Bounds on Be₂H⁷⁺ (isosceles triangle with apex angle 30°, R = 0.8 bohr) carried over from other molecules

Two electrons move in the continuum around fixed nuclei: Be(1) and Be(2) are each a distance R from H, at an angle of 30°, where R = 0.8. In atomic units Ĥ = h₁ + h₂ + 1/r₁₂, with h = −∇²/2 − 4/r_Be(1) − 1/r_H − 4/r_Be(2). Energies omit the nuclear repulsion, 16/0.4141 + 2·4/0.8 ≈ 48.64. The point group is C2v, with Be(1) at (0, 0.21, −0.09), H at (0, 0, 0.69) and Be(2) at (0, −0.21, −0.09). How well do certified results for other charges and sizes bound the energy E of its lowest singlet and triplet, with no new integral?

Bounds are rounded outwards (lower ones down, upper ones up), with L/κ and its weighted sum rounded down and the cost of missing charge up. Percentages come from the printed numbers.

Let another molecule have the certified lower bound L, and fit on some of these centres when enlarged κ times. Scaling gives κT − ΣZ/r + 1/r₁₂ ≥ L/κ with its charges Z, where T is the kinetic energy. Averaging over equivalent placings shares those charges out. From a library of solved molecules of comparable charge and size, a linear program picks some, with weights w that use no more repulsion than Ĥ has (Σw ≤ 1), and leave a share t = 1 − Σwκ ≥ 0 of T. If charges totalling z are missing once w is rounded down, they and tT are bounded like a hydrogenic atom, which costs z²/t for singlets and 5z²/(8t) for triplets. Then E is at least Σ wL/κ less that cost. Each row names a molecule, its charges and the centres that it is put on, and κ is the first two centres' distance here over that in the molecule (rounded up if irrational).

singlets of diatomics | L | κ | Z at Be(1) | Z at H | L/κ | w
Be₂⁶⁺ (4, 4) on Be(1), Be(2) | −36.072 | 0.41411/0.4 ≈ 1.03528 | 4 | 0 | −34.843 | 0.318
Be₂⁶⁺ (4, 4) on Be(1), H | −23.854 | 0.8/1 = 0.8 | 2 | 4 | −29.818 | 0.25
B₂⁸⁺ (5, 5) on Be(1), Be(2) | −51.931 | 0.41411/0.4 ≈ 1.03528 | 5 | 0 | −50.162 | 0.363
C₂¹⁰⁺ (6, 6) on Be(1), Be(2) | −79.146 | 0.41411/0.3 ≈ 1.38037 | 6 | 0 | −57.337 | 0.068
weighted sum |  | 0.99889084 | 3.995 | 1 | −40.6423 | 0.999

With z = 2·0.005 and t = 0.00110916, E ≥ −40.6423 − 0.0902 = −40.7325.

singlets of up to three centres | L | κ | Z at Be(1) | Z at H | L/κ | w
Li₂H⁵⁺ (3, 1, 3) on Be(1), H, Be(2) | −22.089 | 0.8/1 = 0.8 | 3 | 1 | −27.612 | 0.124
Li₂He⁶⁺ (3, 2, 3) on Be(1), H, Be(2) | −24.221 | 0.8/1 = 0.8 | 3 | 2 | −30.277 | 0.437
Be₂⁶⁺ (4, 4) on Be(1), Be(2) | −36.072 | 0.41411/0.4 ≈ 1.03528 | 4 | 0 | −34.843 | 0.156
C₂¹⁰⁺ (6, 6) on Be(1), Be(2) | −79.146 | 0.41411/0.3 ≈ 1.38037 | 6 | 0 | −57.337 | 0.281
weighted sum |  | 0.99818765 | 3.993 | 0.998 | −38.2022 | 0.998

With z = 2·0.007 + 0.002 and t = 0.00181235, E ≥ −38.2022 − 0.1413 = −38.3435. From above, the library's best singlet trial function for this shape, that of Li₂H⁵⁺ (3, 1, 3) on Be(1), H, Be(2), with κ = 0.8, has T ≤ 11.774, 1/r₁₂ ≤ 2.031 and Σ1/r ≥ 5.633 at Be(1)/Be(2) and 2.089 at H, so E ≤ 11.774/0.8² + (2.031 − 8·5.633 − 2.089)/0.8 ≤ −38.005.

triplets of diatomics | L | κ | Z at Be(1) | Z at H | L/κ | w
LiHe³⁺ (3, 2) on Be(1), H | −9.062 | 0.8/1.5 = 8/15 | 1.5 | 2 | −16.992 | 0.345
BeLi⁵⁺ (4, 3) on Be(1), H | −17.246 | 0.8/1.25 = 0.64 | 2 | 3 | −26.947 | 0.102
B₂⁸⁺ (5, 5) on Be(1), Be(2) | −42.280 | 0.41411/0.4 ≈ 1.03528 | 5 | 0 | −40.840 | 0.033
C₂¹⁰⁺ (6, 6) on Be(1), Be(2) | −62.629 | 0.41411/0.3 ≈ 1.38037 | 6 | 0 | −45.372 | 0.518
weighted sum |  | 0.9984759 | 3.9945 | 0.996 | −33.4613 | 0.998

With z = 2·0.0055 + 0.004 and t = 0.0015241, E ≥ −33.4613 − 0.0923 = −33.5536.

triplets of up to three centres | L | κ | Z at Be(1) | Z at H | L/κ | w
Li₂H⁵⁺ (3, 1, 3) on Be(1), H, Be(2) | −17.416 | 0.8/1 = 0.8 | 3 | 1 | −21.770 | 0.31
Li₂He⁶⁺ (3, 2, 3) on Be(1), H, Be(2) | −19.536 | 0.8/1 = 0.8 | 3 | 2 | −24.420 | 0.344
CB⁹⁺ (6, 5) on Be(1), Be(2) | −53.485 | 0.41411/0.3 ≈ 1.38037 | 5.5 | 0 | −38.747 | 0.067
C₂¹⁰⁺ (6, 6) on Be(1), Be(2) | −62.629 | 0.41411/0.3 ≈ 1.38037 | 6 | 0 | −45.372 | 0.276
weighted sum |  | 0.99666691 | 3.9865 | 0.998 | −30.2680 | 0.997

With z = 2·0.0135 + 0.002 and t = 0.00333309, E ≥ −30.2680 − 0.1577 = −30.4257. From above, the library's best triplet trial function for this shape, that of Li₂H⁵⁺ (3, 1, 3) on Be(1), H, Be(2), with κ = 0.8, has T ≤ 12.802, 1/r₁₂ ≤ 1.242 and Σ1/r ≥ 4.916 at Be(1)/Be(2) and 1.961 at H, so E ≤ 12.802/0.8² + (1.242 − 8·4.916 − 1.961)/0.8 ≤ −30.055.

Solving this system directly shows the losses. In brackets is each bound's distance from the direct upper bound, relative to the ionization energy (the ion's ground energy, from a separate trial function, less this level's upper bound: −20.453 + 38.113 = 17.660 for ¹A₁, −20.453 + 30.164 = 9.711 for ³B₂):

spin | direct enclosure | direct, without electron repulsion | carried lower bounds | carried upper bound
singlet | [−38.1140058, −38.1139697] | −40.910 (16%) | −40.7325 (15%), −38.3435 (1.3%) | −38.005 (0.62%)
triplet | [−30.1641860, −30.1641216] | −31.848 (17%) | −33.5536 (35%), −30.4257 (2.7%) | −30.055 (1.1%)

The carried bounds alone put the triplet at least 7.5793 above the singlet.